An electron in a disc with a magnetic field: hypervirial bounds

In effective atomic units, H = ½(−i∇ + A)² acts in the 2D continuum region r < 1.5, with ψ = 0 at r = 1.5. The vector potential A_φ = 2r describes a uniform field B = 4. States go as e^(imφ). Use moments of the density to locate E, the second level with m = −1, and its force on the wall at r = R = 1.5, meaning −∂E/∂R at fixed potential. Levels are counted within that sector.

Bounds, including intermediate ones, are rounded outwards (lower ones down, upper ones up). Gaps come from the printed numbers.

Here ½(m/r + A_φ)² = 0.5/r² − 2 + 2r². With r = 1.5x and e = 4.5E, u = √r × (radial function) obeys −u″ + Qu = eu, where Q = (3/4)/x² − 9 + (81/4)x². Let ∫u² dx = 1 and w = u′(1)². For g(0) = 0, the commutator with g∂ + ∂g gives ⟨Dg⟩ = g(1)w, where Dg = ½g‴ + 2(e − Q)g′ − Q′g. So
  g = x: w = 2e + 18 − 81⟨x²⟩
  g = x²: w = 4e⟨x⟩ − (3/2)⟨1/x⟩ + 36⟨x⟩ − (243/2)⟨x³⟩
  g = x³: w = 6e⟨x²⟩ + 54⟨x²⟩ − 162⟨x⁴⟩
  g = x⁴: w = 8e⟨x³⟩ + (15/2)⟨x⟩ + 72⟨x³⟩ − (405/2)⟨x⁵⟩
  g = x⁵: w = 10e⟨x⁴⟩ + 24⟨x²⟩ + 90⟨x⁴⟩ − 243⟨x⁶⟩
  g = x⁶: w = 12e⟨x⁵⟩ + (105/2)⟨x³⟩ + 108⟨x⁵⟩ − (567/2)⟨x⁷⟩
  g = x⁷: w = 14e⟨x⁶⟩ + 96⟨x⁴⟩ + 126⟨x⁶⟩ − 324⟨x⁸⟩
  g = x⁸: w = 16e⟨x⁷⟩ + (315/2)⟨x⁵⟩ + 144⟨x⁷⟩ − (729/2)⟨x⁹⟩
If Dg > 0 inside and g(1) ≤ 0, the two sides have opposite signs, so no level has that e. Dg is linear in e, so checking two energies excludes all between. The windows below are placed knowing the levels, from local-energy bounds.

g = x − x² − 164x³ + 767x⁴ − 1302x⁵ + 957x⁶ − 258x⁷ has g(1) = 0 and
  x·Dg = e(2x − 4x² − 984x³ + 6136x⁴ − 13020x⁵ + 11484x⁶ − 3612x⁷) + 3/2 + 18x + (11433/2)x² − 40185x³ + 105588x⁴ − 115380x⁵ − (103923/2)x⁶ + 283878x⁷ − (542619/2)x⁸ + 83592x⁹.
At e = 23 that is 3/2 + 64x + (11249/2)x² − 62817x³ + 246716x⁴ − 414840x⁵ + (424341/2)x⁶ + 200802x⁷ − (542619/2)x⁸ + 83592x⁹, which stays above 1.4 on 0 < x < 1, coming closest near x = 0.
At e = 25 that is 3/2 + 68x + (11233/2)x² − 64785x³ + 258988x⁴ − 440880x⁵ + (470277/2)x⁶ + 193578x⁷ − (542619/2)x⁸ + 83592x⁹, which stays above 1.4 on 0 < x < 1, coming closest near x = 0.
This excludes 23 ≤ e ≤ 25.

g = x − 7x² + 66x³ − 666x⁴ + 2819x⁵ − 5757x⁶ + 6146x⁷ − 3324x⁸ + 722x⁹ has g(1) = 0 and
  x·Dg = e(2x − 28x² + 396x³ − 5328x⁴ + 28190x⁵ − 69084x⁶ + 86044x⁷ − 53184x⁸ + 12996x⁹) + 21/2 + 18x − 5247x² + 71139x³ − 349344x⁴ + 833034x⁵ − 1010421x⁶ + 262659x⁷ + (2306907/2)x⁸ − 1874340x⁹ + 1211598x¹⁰ − 292410x¹¹.
At e = 31 that is 21/2 + 80x − 6115x² + 83415x³ − 514512x⁴ + 1706924x⁵ − 3152025x⁶ + 2930023x⁷ − (990501/2)x⁸ − 1471464x⁹ + 1211598x¹⁰ − 292410x¹¹, which stays above 3.3 on 0 < x < 1, coming closest near x = 0.60.
At e = 37 that is 21/2 + 92x − 6283x² + 85791x³ − 546480x⁴ + 1876064x⁵ − 3566529x⁶ + 3446287x⁷ − (1628709/2)x⁸ − 1393488x⁹ + 1211598x¹⁰ − 292410x¹¹, which stays above 0.8 on 0 < x < 1, coming closest near x = 0.30.
This excludes 31 ≤ e ≤ 37.

Local-energy bounds show that the second level is the only one between e = 37 and 74, with the next Δ ≈ 54.3 higher. For each degree of g, linear programs extend chains of excluded windows inwards from those two values until the steps become small, each aimed part of the way to the known level and checked exactly. On what is left, any g with g(1) = 1 puts w between the extremes of Dg.
degree | new windows | e ≥ | e ≤ | gap/Δ | w ≥ | w ≤ | seconds
4 | 0 | 37 | 74 | 0.68 | – | – | 0.04
6 | 0 | 37 | 74 | 0.68 | – | – | 0.05
8 | 0 | 37 | 74 | 0.68 | – | – | 0.07
10 | 4 | 42 | 74 | 0.59 | – | – | 0.2
12 | 15 | 45.7 | 48.7 | 0.055 | 81.8 | 87.7 | 0.6
14 | 16 | 46.95 | 47.21 | 0.0048 | 84.27 | 84.78 | 0.8
16 | 11 | 47.026 | 47.065 | 7.2e-4 | 84.424 | 84.499 | 0.8
The best of these give 10.4502 ≤ E ≤ 10.4589, and the force w/(2R³) = w/6.75 lies between 12.507 and 12.519.

The eigenfunction has e ≈ 47.05, ⟨x⟩ ≈ 0.5274 and ⟨x²⟩ ≈ 0.3411 (uncertified), so the first relation reads w ≈ 94.10 + 18.00 − 27.63 ≈ 84.5.